Sturmian bounds for H₆⁵⁺ as a piece of the face-centred cubic lattice

Nuclei 1–6, each of charge 1, are fixed at (0,0,2), (0,1,1), (0,2,0), (0,2,2), (1,1,2) and (2,2,2), in units of 1.2/√2. An electron in ℝ³, at distances r₁, …, r₆ from them, has H = −½Δ − 1/r₁ − … − 1/r₆ in atomic units. We enclose its ground energy E.

Bounds are rounded outwards (lower ones down, upper ones up), and the ratios Mv/v up for E's lower bound and down for its upper one. Gaps and percentages of −E come from the printed bounds.

The point group Cs makes the sites within {2,5} and {3,6} equivalent. The table gives the distances Rᵢⱼ, the potential of the other charges Zⱼ, and ⟨H⟩ (rounded up) in each nucleus's own 1s orbital. Distances, overlaps and matrices are shown rounded, but used unrounded.
site | to 1 | to 2 | to 3 | to 4 | to 5 | to 6 | Σ Zⱼ/Rᵢⱼ | 1s energy
1 | 0 | 1.2 | 2.4 | 1.70 | 1.2 | 2.4 | 3.09 | −3.17
2 | 1.2 | 0 | 1.2 | 1.2 | 1.2 | 2.08 | 3.81 | −3.62
3 | 2.4 | 1.2 | 0 | 1.70 | 2.08 | 2.4 | 2.74 | −2.97
4 | 1.70 | 1.2 | 1.70 | 0 | 1.2 | 1.70 | 3.43 | −3.44
Site 2 gives E ≤ −3.62, and merging all 6 units of charge gives E ≥ −18.

In the inner product of −½Δ + k²/2, k/rᵢ = Σₙ Pᵢₙ/n, where Pᵢₙ projects on the n² Sturmians of shell n about site i (hydrogen orbitals, all with exponent k). So H ≥ −k²/2 exactly when K = Σ ZᵢPᵢₙ/n is at most k (Birman–Schwinger). Past shell N, replacing 1/n by 1/(N+1) raises K and gives a lower bound on E, while replacing it by 0 gives an upper bound. As Σₙ Pᵢₙ = 1, either leaves a finite matrix.

For N = 1, K ≤ 3 + ½Σ ZᵢPᵢ₁, and that sum's nonzero eigenvalues are those of Mᵢⱼ = S(Rᵢⱼ)Zⱼ, with the overlap S(R) = (1+kR)e^(−kR). For a positive v, the top one lies between the least and greatest (Mv)ᵢ/vᵢ (Collatz–Wielandt). At k = 3.65, S(1.2) = 0.067, S(1.70) = 0.015, S(2.08) = 0.0044 and S(2.4) = 0.0015. Here are M, with its columns summed over equivalent sites, and a v:
M | 1 | 2,5 | 3,6 | 4 | v | Mv/v
1 | 1 | 0.135 | 0.003 | 0.015 | 1 | 1.153
2 | 0.067 | 1.067 | 0.072 | 0.067 | 1 | 1.274
3 | 0.002 | 0.072 | 1.002 | 0.015 | 1 | 1.090
4 | 0.015 | 0.135 | 0.029 | 1 | 1 | 1.179
So K ≤ 3 + 1.274/2 ≤ 3.65, and E ≥ −6.66125.
For the upper bound, K ≥ Σ ZᵢPᵢ₁. At k = 2, S(1.2) = 0.308, S(1.70) = 0.148, S(2.08) = 0.081 and S(2.4) = 0.048. Here are M, with its columns summed over equivalent sites, and a v:
M | 1 | 2,5 | 3,6 | 4 | v | Mv/v
1 | 1 | 0.617 | 0.095 | 0.148 | 5 | 2.117
2 | 0.308 | 1.308 | 0.389 | 0.308 | 7 | 2.015
3 | 0.048 | 0.389 | 1.048 | 0.148 | 4 | 2.009
4 | 0.148 | 0.617 | 0.295 | 1 | 6 | 2.039
So K reaches 2.009 ≥ 2, and E ≤ −2.

More shells, with k tuned, give these bounds in interval arithmetic. Only functions invariant under Cs are needed, as the ground state is positive.
N | functions | tail 6/(N+1) | lower | upper | gap/(−E) | time
1 | 4 | 3 | −6.50 | −2.03 | 101% | 20 ms
2 | 18 | 2 | −4.74 | −3.23 | 34% | 20 ms
3 | 48 | 3/2 | −4.48 | −4.01 | 11% | 20 ms
4 | 100 | 6/5 | −4.44 | −4.31 | 3.0% | 20 ms
6 | 294 | 6/7 | −4.417 | −4.393 | 0.54% | 60 ms
8 | 648 | 2/3 | −4.413 | −4.401 | 0.27% | 0.3 s
11 | 1584 | 1/2 | −4.4101 | −4.4055 | 0.10% | 2.2 s
From N = 6 to 11 the gap falls like N^−2.7. The upper bound passes site 2's −3.62 by N = 3. An uncertified Ritz calculation in 294 Gaussians gives −4.4084.

A cut only misprices the weight beyond it. Here, uncertified, are the N = 11 trial state's weights ⟨Pᵢₙ⟩ in percent, the Gaussians' ⟨1/rᵢ⟩ = −∂E/∂Zᵢ, and the same derivative of the N = 2 lower bound.
site | n=1 | 2 | 3 | 4 | 5 | n>5 | ⟨1/rᵢ⟩ | at N=2
1 | 12.5 | 32.8 | 38.0 | 13.8 | 1.3 | 1.6 | 0.859 | 1.08
2 | 35.3 | 41.9 | 19.0 | 2.1 | 0.8 | 0.9 | 1.20 | 1.40
3 | 4.5 | 17.6 | 35.7 | 29.7 | 8.5 | 4.0 | 0.657 | 0.860
4 | 23.1 | 41.7 | 29.2 | 3.8 | 1.0 | 1.2 | 1.04 | 1.20
So ⟨−½Δ⟩ ≈ −4.408 + 0.859 + 2×1.20 + 2×0.657 + 1.04 ≈ 1.2. Cutting only some sites from 8 shells to 2 drops the lower bound from −4.413 to −4.608 for {3,6} (4.4% of −E), −4.449 for {1} (0.82%), −4.436 for {2,5} (0.52%) and −4.428 for {4} (0.34%).

Changing the charge of {3,6}, at N = 8:
charge | E
0.25 | [−3.4718, −3.4647]
0.5 | [−3.7760, −3.7679]
0.75 | [−4.0890, −4.0799]
1 | [−4.413, −4.401]
1.25 | [−4.749, −4.736]
1.5 | [−5.103, −5.086]
E is concave in it, with slope −2⟨1/r₃⟩. So the chords from 1 to 0.5 and 1.25 prove 0.62 ≤ ⟨1/r₃⟩ ≤ 0.696.